A Delsarte–Yudin test of orthogonal simplices with 8 and 9 vertices as a ground state of −r on S¹⁴

N = 17 classical particles lie on the unit sphere in ℝ¹⁵, and r is the chord between two. The energy E sums −r over all 136 pairs, and E₀ is its minimum. The candidate is the vertices of regular simplices of 8 and 9 points, centred at 0 in mutually orthogonal subspaces.

Bounds are rounded outwards (lower ones down, upper ones up). Unlike other decimals, differences from a bound (also as percentages) use its printed value.

The simplices contain 28 pairs with inner product −1/7 and 36 pairs with inner product −1/8, and the other 72 pairs are orthogonal.

With t = x·y = 1 − r²/2, a pair has f(t) = −(2 − 2t)^(1/2). The zonal polynomials of S¹⁴ are P₁ = t, P₂ = (15t² − 1)/14, P₃ = (17t³ − 3t)/14, P₄ = (323t⁴ − 102t² + 3)/224, P₅ = (399t⁵ − 190t³ + 15t)/224, … Decimals are calculated from unrounded values, and then rounded.
t | partners n (mean) | f | P₂ | P₃ | P₄ | P₅
−1/7 | 56/17 | −1.511857892 | −17/343 | 65/2401 | 79/16807 | −121/16807
−1/8 | 72/17 | −1.5 | −7/128 | 25/1024 | 869/131072 | −7097/1048576
0 | 144/17 | −1.414213562 | −1/14 | 0 | 3/224 | 0
So E/N = ½ Σ n f = −11.65619985. The candidate's structure factors S_k = 1 + Σ n P_k are S₁ = 0, S₂ = 1/13328, S₃ = 52359/43904, S₄ = 1.1570, S₅ = 0.94762, so it's a 1-design. Any configuration's S_k are sums of squares, and for h = Σ c_k P_k,
2E/N = 17c₀ − h(1) + Σ n (f − h) + Σ_(k≥1) c_k S_k.
A bound needs h ≤ f and c₁, c₂, … ≥ 0.

Interpolating f at its own −1/7, −1/7, −1/8, −1/8, 0, 0 gives Newton coefficients −1.511857892, 0.6614378278, 0.1458310728, 0.06455863372, 0.03881325487, 0.02647947988, and h = −1.40180535 + 0.7239006513 P₁ + 0.1806064452 P₂ + 0.08301691654 P₃ + 0.03675450983 P₄ + 0.01486567292 P₅. It proves E₀/N ≥ −11.73402, and misses the candidate by (c₂S₂ + c₃S₃ + c₄S₄ + c₅S₅)/2 ≈ 0.0778.

In an ideal 2-design, the 16 partners would have Σt = −1, Σt² = 2/15. Radau quadrature puts them at −1 and the root of 225t + 13, that is at −1, −0.0578, with weights 0.08, 15.92. Let h touch f nearby. The divided differences of f at −1, −1/15, −1/15 are
order 0: −2, −1.460593487, −1.460593487
order 1: 0.57793555, 0.6846531969
order 2: 0.114340336
Newton's products expand as
t + 1 = 1 + P₁
(t + 1)(t + 1/15) = 2/15 + (16/15) P₁ + (14/15) P₂
So h = −1.406819072 + 0.699898575 P₁ + 0.1067176469 P₂. The slack f − h = (t + 1)(t + 1/15)² f⁽³⁾(ξ)/6 is nonnegative, like every derivative of f. Hence E₀/N ≥ (17c₀ − h(1))/2 ≈ (17 × (−1.406819072) − (−0.60020285))/2, and
−11.65787 ≤ E₀/N ≤ −11.65619.

These bounds differ by 0.00168, which is 0.38% of the 0.443 saved over random positions. Of the slack, 23.4% comes from t = −1/7, 18.2% from t = −1/8, 58.2% from t = 0 and 0.2% from S₂. The best of 100 numerical descents has the candidate's energy, to 0.01% of the gap, so its optimality is left open here.

Lower degrees give −11.6620 (degree 1, contacts at −0.063).